A one-dimensional complex A₄B with contact forces

The real line holds four bosons A of mass 4 and charge −1 and one particle B of mass 9 and charge 6. H = Σpᵢ²/2mᵢ + Σgᵢⱼδ(xᵢ − xⱼ) over ten pairs (ħ = 1), with the charges' products g(AA) = 1 and g(AB) = −6. Is A₄B stable, and where is the bottom E of its spectrum?

Decimal bounds, including those on the margin of stability, are rounded outwards (lower ones down, upper ones up). Percentages come from the printed bounds.

A pair of reduced mass μ has the cusp exp(−κ|x|), with κ = −μg: κ(AA) = −1 × 2 = −2 and κ(AB) = 6 × 36/13 = 216/13. So AB is bound at −½ × 216/13 × 6 = −648/13.

Hall–Post: the internal kinetic energy is the sum of the pairs' relative ones with weights (mᵢ + mⱼ)/25, and each weight divides that pair's energy. Dropping the AA repulsion leaves E ≥ −4 × (648/13)/(13/25) = −64800/169 ≥ −383.4320.

Barta: E is at least the least Hψ/ψ of any positive ψ. The product ψ of the ten cusps cancels every δ, and decays in each gap at the rate a = Σκ of the pairs spanning it. With vᵢ = −∂ᵢ ln ψ/mᵢ, the three orderings up to reflection have
ordering | a | v | Hψ/ψ = −Σ½mv² | probability, rounded to sum to 1
AAAAB | 138/13, 328/13, 570/13, 864/13 | −69/26, −95/26, −121/26, −147/26, 96/13 | −4761/338 − 9025/338 − 14641/338 − 21609/338 − 41472/169 = −66490/169 | 0.0787
AAABA | 138/13, 328/13, 570/13, 138/13 | −69/26, −95/26, −121/26, 48/13, 69/26 | −4761/338 − 9025/338 − 14641/338 − 10368/169 − 4761/338 = −2074/13 | 0.4930
AABAA | 138/13, 328/13, 328/13, 138/13 | −69/26, −95/26, 0, 95/26, 69/26 | −4761/338 − 9025/338 − 9025/338 − 4761/338 = −13786/169 | 0.4283
The least value, in AAAAB, proves E ≥ −66490/169 ≥ −393.4320. The probabilities go as 1/Πa, halved for AABAA with no separate mirror image, and averaging with their unrounded values gives E ≤ −381494/2639 ≤ −144.5600.

The v need not be a gradient. Squaring ∂ᵢ + mᵢvᵢ proves E ≥ −max Σ½mv² whenever the separation speeds of two neighbours, before and after their exchange, add up to at least −2g: −2 for AA and 12 for AB. The optimum rounds to this, with v reversed and negated in mirror images.
ordering | v | Σ½mv²
AAAAB | −1.16, −2.16, −3.16, −4.16, 4.72 | 166.8576
AAABA | −2.6, −3.6, −4.6, 2.36, 5.48 | 166.884
AABAA | −4.04, −5.04, 0, 5.04, 4.04 | 166.8928
In AAABA, for instance, AA has 2 × (−1) = −2, AB has 6.96 + 5.04 = 12 with AABAA and BA has 3.12 + 8.88 = 12 with AAAAB. Hence E ≥ −166.8928.

For an upper bound, let the rate in a gap depend freely on the two groups that it separates: a = 14.6 for A–A₃B, 55.6 for B–A₄, 29.8 for A₂–A₂B and 43.7 for AB–A₃.
ordering | probability | v | Σ½mv² | contacts Σga
AAAAB | 0.1316 | −3.65, −3.8, −3.475, −2.975, 278/45 | 269.1 | 14.6 + 29.8 + 43.7 − 333.6 = −245.5
AAABA | 0.5010 | −3.65, −3.8, −3.475, 97/30, 3.65 | 153.4 | 14.6 + 29.8 − 262.2 − 87.6 = −305.4
AABAA | 0.3674 | −3.65, −3.8, 0, 3.8, 3.65 | 111.1 | 14.6 − 178.8 − 178.8 + 14.6 = −328.4
The unrounded entries give E ≤ −152.9188, and sums of 3, 8 and 24 such functions, with identical particles told apart and then symmetrized, give −156.4685, −157.2698 and −157.5034 (11 s).

Against E ≤ −157.5034, relative gaps are 143% for Hall–Post, 150% for Barta and 6.0% for the unrounded v, whose bound is −166.8800 (10 ms). Dropping the AA repulsion lowers that to −211.592. Uncertified, the optimum's multipliers (and the trial state) give probability 0.474 (0.496) to AAABA, 0.282 (0.335) to AABAA and 0.244 (0.169) to AAAAB, while ⟨δ⟩ is 6.08 (7.09) for AA and 15.43 (14.90) for AB.

The same bound on the fragments gives thresholds of at least −133.3659 for A + A₃B, at least −94.4134 for A₂ + A₂B, −648/13 for AB + A₃ and 0 for B + A₄. So A₄B is stable, by at least 24.1375, or about 15% of |E|.